One electron on the bare nuclei of C₃H₇NS (SMILES CSC1CN1)

The 12 nuclei of C₃H₇NS are fixed by this idealized Z-matrix, in bohr and degrees:
C1
S2 C1 3.4
C3 S2 3.25 C1 101
C4 C3 2.85 S2 121 C1 −155
N5 C4 2.75 C3 59 S2 100
H6 C1 2.05 S2 110 C3 60
H7 C1 2.05 S2 110 C3 −60
H8 C1 2.05 S2 109 C3 180
H9 C3 2.05 S2 117 C1 50
H10 C4 2.05 C3 118 N5 105
H11 C4 2.05 C3 120 N5 −105
H12 N5 1.95 C3 108 C4 105
One nonrelativistic electron in ℝ³ has H = −½Δ − Σ Zᵢ/rᵢ in atomic units. We enclose the deepest levels of this ion, C₃H₇NS⁴⁷⁺.

Bounds are rounded outwards (lower ones down, upper ones up). Percentages come from the printed numbers.

Near a nucleus Z, the other 11 attract by Φ + U₁ + U₂ + …, where the multipole Uₗ has the angular mean square (Mₗrˡ)²/(2l+1), so M₁ is the field. Its 1s level should be near e = −Z²/2 − Φ. Distances are shown rounded, but all sums use them unrounded.
S2: Φ = 6/3.4 + 6/3.25 + 6/5.31 + 7/5.03 + 2×1/4.53 + 1/4.51 + 1/4.56 + 1/7.09 + 1/5.64 + 1/4.79 ≈ 7.543, so e ≈ −135.543. The fields, 0.57 from C3, 0.52 from C1, 0.28 from N5, 0.21 from C4 and 7 more, combine to M₁ = 1.14; M₂ = 0.241 and M₃ = 0.090.

Cutting space into disjoint balls and their exterior, with Neumann conditions, lowers every level. For a nucleus alone in a ball of radius d, the slopes of hydrogen's regular s and p solutions at Zd give floors, in units of Z²: S (d = 0.9) has its first two levels above −0.501×256 and −0.127×256; N (d = 0.7) has no level under −0.508×49; C (d = 0.7) has no level under −0.522×36; H (d = 0.6) has no level under −2.557. In S2's ball the others attract by at most Σ Z/(distance − 0.9) ≈ 6/2.5 + 6/2.35 + 6/4.41 + 7/4.13 + 2×1/3.63 + 1/3.61 + 1/3.66 + 1/6.19 + 1/4.74 + 1/3.89, which rounds up to 9.8. The exterior's potential is harmonic, so it is lowest on some ball's surface. For each ball, here are that attraction, the floors under its first two levels, and the floor under the potential on its surface.
ball | others | first | second | surface
C1 | 12.2 | −31.0 | – | −20.8
S2 | 9.8 | −138.1 | −42.4 | −27.6
C3 | 16.1 | −34.9 | – | −24.7
C4 | 13.0 | −31.8 | – | −21.6
N5 | 12.8 | −37.7 | – | −22.8
H12 (the worst H) | 14.9 | −17.5 | – | −16.6
So at most one level lies under ρ = −42.4, set by S2's second level, and the ground energy is at least −138.1, against −1152 for the united atom. The balls tried give no ρ a full hartree above the 1s levels of C and N, so those aren't enclosed.

With that count, Temple's lower bound lies about σ²/(−42.4 − e) under the energy of a trial function with variance σ². A plain 1s has σ² ≈ M₁²/Z² + 9M₂²/2Z⁴ + 45M₃²/Z⁶. The factor 1 + Σ Uₗ(1/(lZ²) + r/((l+1)Z)), over l ≤ L, cancels those multipoles and gains about 9M₁²/4Z⁴ + 15M₂²/2Z⁶ + 525M₃²/8Z⁸.
S2: σ² ≈ 1.14²/256 + 0.241²/14564 + 0.090²/372827 ≈ 0.0051, and with every remainder bounded it is at most 0.0051, costing 0.0051/93.1 = 5.5×10⁻⁵. Polarizing gains 4.5×10⁻⁵ + 2.6×10⁻⁸ + 1.2×10⁻¹⁰, and leaves σ² ≤ 4.2×10⁻⁶, 3.8×10⁻⁸, 1.5×10⁻⁸ for L = 1, 2, 3.

Temple's and Ritz's bounds take 0.1 s of interval arithmetic. The table has the level's enclosure without polarization, its widths before rounding as L grows, and the best enclosure.
level | near | L=0 | widths at L=1, 2, 3 | best | width/Φ
1 | S2 | [−135.542613, −135.542557] | 4×10⁻⁸, 4×10⁻¹⁰, 1×10⁻¹⁰ | [−135.542602441, −135.542602440] | 1×10⁻⁸%

To more digits S2's e is in [−135.5425580, −135.5425579], so level 1 lies between 4.44×10⁻⁵ and 4.46×10⁻⁵ below it. The balls' −138.1 was 1.9% too low.